Exactly solvable pieces for the mixed-spin (2, 1/2) Heisenberg model on the pendant-spin square-octagon lattice, J = (1, 3/4, −1/3)

Spins 2 (A sites) and 1/2 (B sites) sit on the infinite square-octagon lattice with one extra site hanging from every site. Its 2D cell has eight sites (A1 to A4, B1 to B4), and A3(0,−1) is A3 shifted by (0,−1) cells. Each cell's ten bonds form three symmetry classes:
class 1, J₁ = 1: A1–A2, A1–A4, A2–A3, A3–A4 (making squares)
class 2, J₂ = 3/4: A1–A3(0,−1), A2–A4(−1,0) (making dimers)
class 3, J₃ = −1/3: A1–B1, A2–B2, A3–B3, A4–B4 (to the pendant sites, making dimers)
H = Σ J Sᵢ·Sⱼ counts each bond once, with ħ = 1. Bound the ground-state energy per site, e.

Decimal bounds are rounded outwards (lower ones down, upper ones up). Gaps and percentages come from the printed numbers.

Let cₖ be the mean of ⟨S·S⟩ over class k. The classes have 1/2, 1/4 and 1/2 bonds per site, so e = (1/2)c₁ + (3/16)c₂ − (1/6)c₃. An operator inequality on a small piece, averaged over its symmetry copies, constrains c₁, c₂ and c₃ in any state. Minimizing e under such constraints gives a lower bound. A piece's sites are numbered as listed, and a sum of spins shares its letter with its quantum number.

Single bonds allow −6 ≤ c₁, c₂ ≤ 4 for spins 2 and 2 and −3/2 ≤ c₃ ≤ 1 for spins 1/2 and 2, so e ≥ −103/24, with the optimum c = (−6, −6, 1).

Stars.
(a) On the two-arm star {A1, A2, A4}, K = S₂+S₃ and T = S₁+K give S₁·K = (1/2)T(T+1) − (1/2)K(K+1) − 3, with minimum −10 at (K, T) = (4, 2) (next −8 at (3, 1), then −7 at (4, 3)). Its two bonds of class 1 give 2c₁ ≥ −10, which the last optimum's −12 violates.
(b) On the three-arm star {A1, A2, A4, A3(0,−1)}, K = S₂+S₃+S₄ and T = S₁+K give S₁·K = (1/2)T(T+1) − (1/2)K(K+1) − 3, with minimum −14 at (K, T) = (6, 4) (next −12 at (5, 3), then −10 at (4, 2)). Its bonds 1–2, 1–3 (class 1) and 1–4 (class 2) give 2c₁ + c₂ ≥ −14, which the last optimum's −18 violates.
By c₃ ≤ 1, (a) and (b), e = (1/6)(−c₃) + (1/16)(2c₁) + (3/16)(2c₁ + c₂) ≥ −1/6 − 5/8 − 21/8 = −41/12, now at c = (−5, −4, 1).

Complete multipartite pieces.
(c) On the square {A1, A3, A2, A4} (opposite corners first), K = S₁+S₂, L = S₃+S₄ and T = K+L give K·L = (1/2)T(T+1) − (1/2)L(L+1) − (1/2)K(K+1), with minimum −20 at (K, L, T) = (4, 4, 0) (next −19 at (4, 4, 1)). Its four bonds of class 1 give 4c₁ ≥ −20, which the last optimum's −20 just meets.
They gain nothing, as c = (−5, −4, 1) still satisfies the one inequality kept for these pieces.

Trial states give upper bounds.
Put A2, A4, B2 and B4 down and A1, A3, B1 and B3 up, reversing with each step along the first or second axis. Then 4 of 4, 2 of 2 and 0 of 4 bonds are antiparallel, so c = (−4, −4, 1) and e ≤ −35/12 < −2.9166.
On each antiparallel bond, with i up and j down, now apply exp(−2iθ SˣᵢSʸⱼ), and write s = sin θ, u = cos θ. These gates commute, and a partner of spin S shortens a site's mean spin by u^(2S). Summing 2S over a site's partners gives m = 12 (A1, A2, A3, A4) and 0 (B1, B2, B3, B4). With g = uᵐ⁻¹, a gated bond's ⟨S·S⟩ is multiplied by gᵢgⱼ + s(gᵢ + gⱼ), and any other's by u^(2S) for each partner that its ends don't share:
  c₁ = −4u²² − 8su¹¹
  c₂ = −4u²² − 8su¹¹
  c₃ = u¹²
At s = 0.08, c ≈ (−4.3450, −4.3450, 0.9622) and e ≤ −3.1475.
Or isolate the square {A1, A3, A2, A4}, repeated in every cell, and leave the other four spins unpolarized. Rotation-averaged ground states make all other bonds vanish. On {A1, A3, A2, A4}, the levels are those of (c). So e ≤ (−20)/8 = −5/2 = −2.5.

Each row keeps the pieces above it, except in the last column. Gaps run from the exact fractions above to the −3.1475 of the gated state, relative to its magnitude.
pieces added | inequalities kept for these pieces (the strongest for each left side) | e ≥ | gap | e ≥ from these and single bonds
single bonds | 6 | −4.2917 | 36% | −4.2917
stars | 8 | −3.4167 | 8.6% | −3.4167
complete multipartite pieces | 1 | −3.4167 | 8.6% | −3.7917
The last column also rests on:
  for complete multipartite pieces, e = (3/16)c₂ + (1/6)(−c₃) + (1/8)(4c₁) ≥ −9/8 − 1/6 − 5/2 = −91/24
Of the inequalities kept in all rows together, six aren't printed above, as no bound in the table needs them.

So −3.4167 ≤ e ≤ −3.1475. The gated state leaves slack 0.0378 in c₃ ≤ 1, 1.3100 in (a) and 0.9650 in (b). Multiplied by 1/6, 1/16 and 3/16, that is 2%, 30% and 67% of the gap of 0.2692 (99% in all, owing to rounding). With e ≤ −3.1475, the inequalities above force −5.000 ≤ c₁ ≤ −3.711; c₂ ≤ −2.564; c₃ ≥ −0.615.